Stark shift of 2-chloro-5-methylfuran at 40 kV/cm

Treat 2-chloro-5-methylfuran (SMILES Cc1ccc(Cl)o1) as a rigid rotor with principal axes a, b and c, ignoring nuclear spin. Its calculated dipole (B3LYP/def2-SVPD) is 1.9 D along the a axis and 0.77 D along the b axis. With no angular momentum about the field, a state is a function of the field's direction n = (x, y, z) in the frame (a, b, c). In GHz, with its rounded rotational constants, a coupling of 0.5034 per D·kV/cm and L = −i n×∇ on the unit sphere,

H = 5.9 L_x² + 1.4 L_y² + 1.14 L_z² − 38.3x − 15.5y.

Bound its lowest eigenvalue E, and how well 40 kV/cm orients the dipole. All claims are about this model, not about experiment.

Bounds, including derived ones and any figure marked "at least", are rounded outwards (lower ones down, upper ones up), and the field term's minimum is rounded down. Gaps and percentages come from the printed bounds.

The field term alone gives E ≥ −41.3176. To use the kinetic energy, take Barta's bound E ≥ min Hψ/ψ with ψ = exp(k·n). The linear part of this local energy is (2.54k_x − 38.3)x + (7.04k_y − 15.5)y, when k_z = 0, and the rest is −5.9(n×k)_x² − 1.4(n×k)_y² − 1.14(n×k)_z². Cancelling the linear part, with k ≈ (15.1, 2.2, 0), proves E ≥ −347, worse than before. The better choice k = (3.1, 0.9, 0) has

Hψ/ψ ≈ −30.426x − 9.164y − 0.923x² + 6.361xy − 10.955y² − 18.233z².

Add 18.24(x² + y² + z² − 1), which is zero, and complete the squares:

17.32(x + 0.1837y − 0.8785)² + 6.7(y − 0.2668)² + 0.007z² − 32.082.

Done in exact fractions, this gives E ≥ −32.09.

From above, k = (3.6, 1.03, 0) has |⟨n⟩| = coth 2|k| − 1/(2|k|) = 0.8664696, with |k| = 3.744449, and energy (0.8664696/3.744449)(1.27·3.6² + 3.52·1.03² − 38.3·3.6 − 15.5·1.03). Hence E ≤ −30.927.

For a convergent ladder, keep the spherical harmonics up to J, and within the rest replace the field term by its minimum, about −41.3176. That lowers H and leaves only shell J + 1 coupled; higher shells lie above 1.14(J + 2)(J + 3) − 41.3176. At J = 0 the coupled levels solve E = −38.3²/[3(−38.78 − E)] − 15.5²/[3(−34.28 − E)], the rest of shell 1 lies at −34.02, and the bound is the least of all these.

J | lower | Ritz (upper) | gap/|E| | time
0 | −50 | 0 | 161% | 4 ms
1 | −46 | −22 | 78% | 5 ms
2 | −39 | −28 | 36% | 5 ms
3 | −32.6 | −30.5 | 6.8% | 6 ms
4 | −31.05 | −30.90 | 0.48% | 6 ms
5 | −30.9660 | −30.9580 | 0.026% | 8 ms
6 | −30.96231 | −30.96196 | 0.0011% | 10 ms
7 | −30.962177 | −30.962166 | 3.6×10⁻⁵% | 20 ms
8 | −30.962174 | −30.962173 | 3.2×10⁻⁶% | 20 ms

So the exponentials miss E by 3.6% from below and 0.11% from above, and the ladder passes them at J = 4 and J = 5. Second-order perturbation theory, −(38.3²/2.54 + 15.5²/7.04)/3 = −204, is too low by at least 170. Harmonic libration about the field, with quanta 9.706 and 12.96, gives half their sum less 41.3176, or −29.98, too high by at least 0.98. Taken alone, the dipole along a gives [−29.088, −29.087] and the dipole along b gives [−7.0947, −7.0946]; their sum is too low by at least 5.2.

E is concave in the field, and its slope against the relative field is −√(38.3² + 15.5²)⟨cos⟩, for the angle between dipole and field. At 39.6 and 40.4 kV/cm it is at least −30.60569 and −31.31894, against at most −30.96217 midway. So (−30.60569 + 30.96217)/0.01 ≤ √(38.3² + 15.5²)⟨cos⟩ ≤ (−30.96217 + 31.31894)/0.01, and for 2-chloro-5-methylfuran ⟨cos⟩ lies in [0.86278, 0.86349]. The last Ritz state has ⟨n⟩ = (0.834, 0.24, 0), uncertified, for a dipole along (0.927, 0.375, 0). The next eigenvalue of this H, 2.54 above E without a field, lies in [−18.36459, −18.36457] by the last row's matrices, which is 12.5975 to 12.5977 above it.

Gaps and ratios use the printed bounds unless stated. Intermediate decimals and uncertified values are each rounded from full precision. The comparisons with E use the table's best bounds, which are tighter than the worked exponentials'.